Weighted clusters for a compass-type model on the trillium lattice, K = (1, 1, 1)

Spins 1/2 with Pauli matrices σ = (X, Y, Z) sit on the infinite trillium lattice (a chiral cubic net with three triangles at each site). Its 3D cell has four sites (A1 to A4), and A3(1,0,0) is A3 shifted by (1,0,0) cells. Each cell's twelve bonds form three symmetry classes:
class 1, K₁ = 1: x-bonds A1–A3(1,0,0), A1–A4, A2–A3, A2–A4(−1,1,0) (making chains)
class 2, K₂ = 1: y-bonds A1–A3, A1–A4(0,0,−1), A2–A3(0,0,1), A2–A4(0,1,0) (making chains)
class 3, K₃ = 1: x-bonds A1–A2, A1–A2(0,−1,0), A3–A4(−1,0,−1), A3–A4(−1,1,−1) (making chains)
H = Σ K σᵞᵢσᵞⱼ counts each bond once. Here γ is the bond's own axis. Bound the ground-state energy per site, e.

Bounds are rounded outwards (lower ones down, upper ones up). Unless stated otherwise, gaps and percentages come from the printed numbers.

Let k₁, k₂, k₃ be the means of ⟨σᵞσᵞ⟩ over each class. Then e = k₁ + k₂ + k₃. A site's half of its bonds splits by axis into anticommuting sums, with norms (2, 1) at A1. Their squares add, so e ≥ −√(2² + 1²) ≥ −2.2361.

Any state bounds e from above. These repeat a unit along the given cell vectors, perhaps with commuting or disjoint gates on top, so that interval arithmetic can evaluate them on the infinite lattice.
optimized unit | repeated by | e ≤
eight unentangled spins | (1,0,1) (1,0,−1) (0,1,0) | −2 + 10⁻⁶
eight spins with 24 commuting gates exp(−iθSᶻSᶻ), one a bond, in local axes | (1,0,1) (1,0,−1) (0,1,0) | −2.0620
one 16-site cluster | (1,1,−1) (1,0,1) (1,−1,−1) | −2.0353
one 16-site cluster joined by three 4-site and one 3-site gate | (1,1,1) (1,1,−1) (1,−1,1) | −2.0594

For Anderson's cluster bound, spread one cell's total couplings, 4 for k₁, 4 for k₂ and 4 for k₃, over the matching terms in a cluster, to make an operator W. Averaged over its symmetry copies, ⟨W⟩ = 4e in the ground state, so e ≥ λ/4 for its lowest eigenvalue λ. The weights can be tuned, and other terms added with weights that cancel over equivalent places, since neither changes that average. These are five of 46 clusters tried with tuned weights, each the best trade-off of bound and simplicity in its size range, except V, picked as a weaker contrast:
I, A1 with four of its six neighbours: A1, A2(0,−1,0), A4, A2, A4(0,0,−1)
II, a triangle with four of its twelve neighbours: A1, A2, A3, A1(0,1,0), A4(0,1,0), A3(1,0,0), A4(0,0,−1)
III, a class-3 bond with seven of its nine neighbours: A1, A2, A3, A4(0,1,0), A1(0,1,0), A3(1,0,0), A4(0,0,−1), A3(0,0,1), A4
IV, a class-1 bond with eight of its nine neighbours and one further site: A1, A3(1,0,0), A4(0,0,−1), A2, A3, A2(1,0,0), A1(1,0,0), A4(0,1,−1), A2(1,0,−1), A4, A4(0,1,0)
V, a triangle with eight of its twelve neighbours: A1, A2, A3, A1(−1,0,0), A4(−1,0,−1), A1(0,1,0), A4(0,1,0), A2(0,−1,0), A4, A2(0,0,−1), A4(−1,1,−1)

The table has certified lower bounds on e, with the number of free weights in brackets. The gap is from a row's best bound to the best trial state's energy, relative to that energy's magnitude, 2.0620.
cluster | sites | bonds by class | equal weights | tuned weights | added pair terms | added four-site terms | gap | seconds
I | 5 | 1+2+2 | −2.1584 | −2.1548 (2) | −2.1548 (6) | none free | 4.5% | <0.1
II | 7 | 3+3+3 | −2.1580 | −2.1094 (6) | −2.0873 (21) | not run | 1.2% | 0.4
III | 9 | 4+4+3 | −2.1260 | −2.0901 (8) | −2.0690 (51) | not run | 0.34% | 4
IV | 11 | 6+5+4 | −2.1292 | −2.0839 (12) | −2.0687 (96)* | not run | 0.32% | 52
V | 11 | 5+5+5 | −2.1580 | −2.0958 (12) | −2.0700 (78) | not run | 0.39% | 56
A * marks a search that stopped early. On IV, tuned weights close 67% of the gap from −2.1292 and added pair terms 23%.

Number the sites of IV from 1 to 11. Each row's terms share its weight evenly.
for | terms | equal weight | mean in a ground state of that W | tuned weight
k₁ | 1–2 | 2/3 | −0.886 | 3.7
k₁ | 1–10 | 2/3 | −0.920 | 0
k₁ | 2–6 | 2/3 | −0.959 | 0
k₁ | 4–5 | 2/3 | −0.894 | 0.1
k₁ | 6–11 | 2/3 | −0.932 | 0
k₁ | 8–9 | 2/3 | −0.973 | 0.2
k₂ | 1–3 | 0.8 | −0.273 | 1.1
k₂ | 1–5 | 0.8 | −0.305 | 1
k₂ | 2–7 | 0.8 | −0.201 | 0.8
k₂ | 2–9 | 0.8 | −0.217 | 0.7
k₂ | 4–11 | 0.8 | −0.353 | 0.4
k₃ | 1–4 | 1 | −0.872 | 2.4
k₃ | 2–3 | 1 | −0.920 | 1.3
k₃ | 2–8 | 1 | −0.959 | 0
k₃ | 6–7 | 1 | −0.977 | 0.3
Equal weights let k₂ be −0.353 on 4–11 but −0.201 on the equivalent 2–7. Tuning gives these two terms the weights 0.40 and 0.80, and both means become −0.190 in a mixture of the tuned W's lowest states. With these rounded weights, interval Cholesky factorization proves W ≥ −8.3356, so e ≥ −2.0839.

That optimum still tells apart operators that the lattice makes equivalent. Added terms equalize the sets (a), (b) and (c) in turn, each the best of up to four tried, using five of the 84 further free weights.
set | added terms | mean just before its turn | weight
(a) | Y₃Y₅ | 0.150 | −0.16
(a) | Y₅Y₈ | 0.000 | 0
(a) | Y₇Y₉ | 0.259 | 0.16
(b) | X₁X₁₁ | −0.936 | 0.27
(b) | X₃X₉ | −0.939 | 0.6
(b) | X₆X₁₀ | −1.000 | −0.87
(c) | Z₂Z₅ | 0.0001 | 0
(c) | Z₆Z₉ | −0.098 | 0
The 15 earlier weights are now 2.66, 0.93, 1.23, 0, −0.25, −0.57, 1.12, 0.65, 1.06, 1.05, 0.12, 0.79, 2.6, 0.61, 0. With this rounding, W ≥ −8.3078, so e ≥ −2.0770, a gain of 0.0069. With unrounded weights, the three steps bring 55.3%, 36.3% and 8.4% of the gain. The final weights of (c) round to zero. The table's −2.0687 comes from a separate certificate, with all 96 free weights tuned to seven decimals.

The best lower bound is the table's entry for IV with added pair terms, whose certificate isn't printed. So −2.0687 ≤ e ≤ −2.0620, which is 0.0620 to 0.0687 below the unentangled state's −2. Diagonalizing 16 sites with periods (1,0,1) (1,0,−1) (0,2,0) gives an uncertified −2.0635.
uncertified mean | optimum of cluster IV | best trial state | difference × coefficient in e
k₁ | −0.9607 | −0.9695 | −0.0088
k₂ | −0.1464 | −0.1231 | 0.0233
k₃ | −0.9613 | −0.9695 | −0.0082
The last column adds up to 0.0063, which differs from cluster IV's gap of 0.0067 as its optimum's means are only approximate.

Retuning cluster IV, without added terms, at other values of K₂ gives these bounds, beside its uncertified means:
K₂ | e ≥ | k₁ | k₂ | k₃
0.25 | −2.0046 | −1.00 | −0.04 | −1.00
0.5 | −2.0189 | −0.99 | −0.08 | −0.99
0.75 | −2.0445 | −0.97 | −0.13 | −0.98
1.25 | −2.1406 | −0.90 | −0.27 | −0.91
1.5 | −2.2196 | −0.83 | −0.36 | −0.84
2 | −2.4614 | −0.62 | −0.60 | −0.63
Used as a trial state at another K₂, the original ground state has energy e + (k₂)(K₂ − 1), which can't be below that row's bound. Since e ≤ −2.0620, K₂ = 1.25 gives k₂ ≥ (−2.1406 + 2.0620)/0.25 ≥ −0.315 and K₂ = 0.5 gives k₂ ≤ (−2.0189 + 2.0620)/(−0.5) ≤ −0.086.